Barta bounds for the even (0,0) level of charges 2 and 1 in a plane at R = 0.4

An electron in ℝ² has H = −½Δ − 2/r_A − 1/r_B in atomic units, with A and B fixed 0.4 apart. With ξ = (r_A+r_B)/0.4 and η = (r_B−r_A)/0.4, the even (0,0) state is f(ξ)g(η), where f has no node and g has no node. We enclose its energy E without any integral.

Bounds are rounded outwards (lower ones down, upper ones up). Gaps come from the printed bounds.

The atomic ψ = exp(−4r_A) has Hψ/ψ = −8 − 1/r_B, which has no floor. With both cusps, exp(−4r_A − 2r_B) has Hψ/ψ = −10 − 8cos θ, where AB subtends θ at the electron, so −18 ≤ E ≤ −2.

For E = −(25/2)p², 2r_Ar_B(H−E) acts on fg as the sum of
X = −(ξ²−1)∂² − ξ∂ + p²(ξ²−1) − 1.2ξ and Y = −(1−η²)∂² + η∂ + p²(1−η²) − 0.4η.
X's lowest eigenvalue α and Y's lowest β grow with p and cancel at this level, so α + β ≥ 0 at some p proves E ≥ −(25/2)p². By Barta's inequality they lie within the ranges of Xf/f and Yg/g for positive trial functions.

From below, take p = 0.9455, t = (ξ−1)/(ξ+1) in [0,1), and f = (ξ+1)^(0.135) e^(−0.9455ξ)h(t). Then Xf/f has the term (1.891×0.635 − 1.2)ξ ≥ 0.000785, and the rest is −0.3228 + 0.0493t − [t(1−t)²h″ + (0.5 − 5.512t + 1.23t²)h′]/h. Put h = exp(∫v dt) with v = −0.009. That makes the rest
−0.3183 − 0.0004t + 0.0112t² − (8×10⁻⁵)t³,
whose turning and end values are −0.3183 at t = 0, −0.3183 at 0.02 and −0.3075 at 1. Adding the ξ term's 0.000785, α ≥ −0.318.
Put g = exp(∫v dη) with v = 0.494 + 0.322η − 0.098η². Then Yg/g = 0.8940 − 0.4η − 0.8940η² − (1−η²)(0.5660 + 0.1221η + 0.0069η² − 0.0631η³ + 0.0096η⁴) + η(0.494 + 0.322η − 0.098η²)
= 0.3279 − 0.0281η − 0.0128η² + 0.0872η³ − 0.0027η⁴ − 0.0631η⁵ + 0.0096η⁶,
whose turning and end values are 0.3260 at η = −1, 0.3192 at −0.85, 0.3330 at −0.30, 0.3194 at 0.45, 0.3226 at 0.82 and 0.3180 at 1. So β ≥ 0.318, α + β ≥ 0, and E ≥ −(25/2)(0.9455)² ≥ −11.175. Here and below, coefficients are shown rounded, but each step and value uses the exact ones.

From above, take p = 0.94, and f = (ξ+1)^(0.138) e^(−0.94ξ)h(t). Then Xf/f has the term (1.88×0.638 − 1.2)ξ ≤ −0.00056, and the rest is −0.3284 + 0.0500t − [t(1−t)²h″ + (0.5 − 5.484t + 1.224t²)h′]/h. Put h = exp(∫v dt) with v = −0.012. That makes the rest
−0.3224 − 0.0160t + 0.0150t² − 0.0001t³,
whose turning and end values are −0.3224 at t = 0, −0.3267 at 0.54 and −0.3236 at 1. Adding the ξ term's −0.00056, α ≤ −0.323.
Put g = exp(∫v dη) with v = 0.497 + 0.319η − 0.099η². Then Yg/g = 0.8836 − 0.4η − 0.8836η² − (1−η²)(0.5660 + 0.1191η + 0.0034η² − 0.0632η³ + 0.0098η⁴) + η(0.497 + 0.319η − 0.099η²)
= 0.3176 − 0.0221η − 0.0019η² + 0.0832η³ − 0.0064η⁴ − 0.0632η⁵ + 0.0098η⁶,
whose turning and end values are 0.3210 at η = −1, 0.3120 at −0.82, 0.3219 at −0.30, 0.3128 at 0.34, 0.3208 at 0.85 and 0.3170 at 1. So β ≤ 0.322, α + β ≤ −0.001, and E ≤ −(25/2)(0.94)² ≤ −11.045.

At p = 0.9455, α's floor −0.318 becomes −0.322 without the coefficient −0.009. At p = 0.9455, β's floor 0.318 becomes −0.18 without the coefficient 0.494, −0.01 without the coefficient 0.322 and 0.22 without the coefficient −0.098. Without (ξ+1)^(0.135), Xf/f would fall like −0.2545ξ and give no bound.

Tuning p and the polynomials in the two exponents, of the listed degrees in t and η, gives these bounds on E. It starts from a fit to the finite-difference results below. The slack is how far the floors lie under α and β at the true p.
degrees | lower | upper | gap/(−E) | slack under α, β | time
0, 0 | −32.7 | −6.4 | 237% | 0.005, 0.7 | 4 ms
0, 1 | −18.1 | −9.6 | 76% | 0.005, 0.3 | 40 ms
1, 2 | −11.9 | −10.6 | 12% | 0.0001, 0.06 | 90 ms
1, 3 | −11.157 | −11.068 | 0.80% | 0.0001, 0.003 | 70 ms
2, 4 | −11.150 | −11.089 | 0.55% | 7×10⁻⁶, 0.003 | 0.1 s
3, 6 | −11.11923 | −11.11833 | 0.0081% | <10⁻⁶, 4×10⁻⁵ | 80 ms
4, 8 | −11.118836 | −11.118750 | 0.00077% | <10⁻⁶, 4×10⁻⁶ | 0.1 s

Finite differences, uncertified, give E ≈ −11.1188 and α = −β ≈ −0.3202. At degree 3, the best Yg/g touches its floor at −0.86 (weight 0.15), 0.43 (weight 0.45) and 1.00 (weight 0.40), the weights being the Lagrange multipliers of the search for the highest floor. As a distribution these have ⟨η⟩ = 0.46 and ⟨η²⟩ = 0.59, against the true 0.45 and 0.59.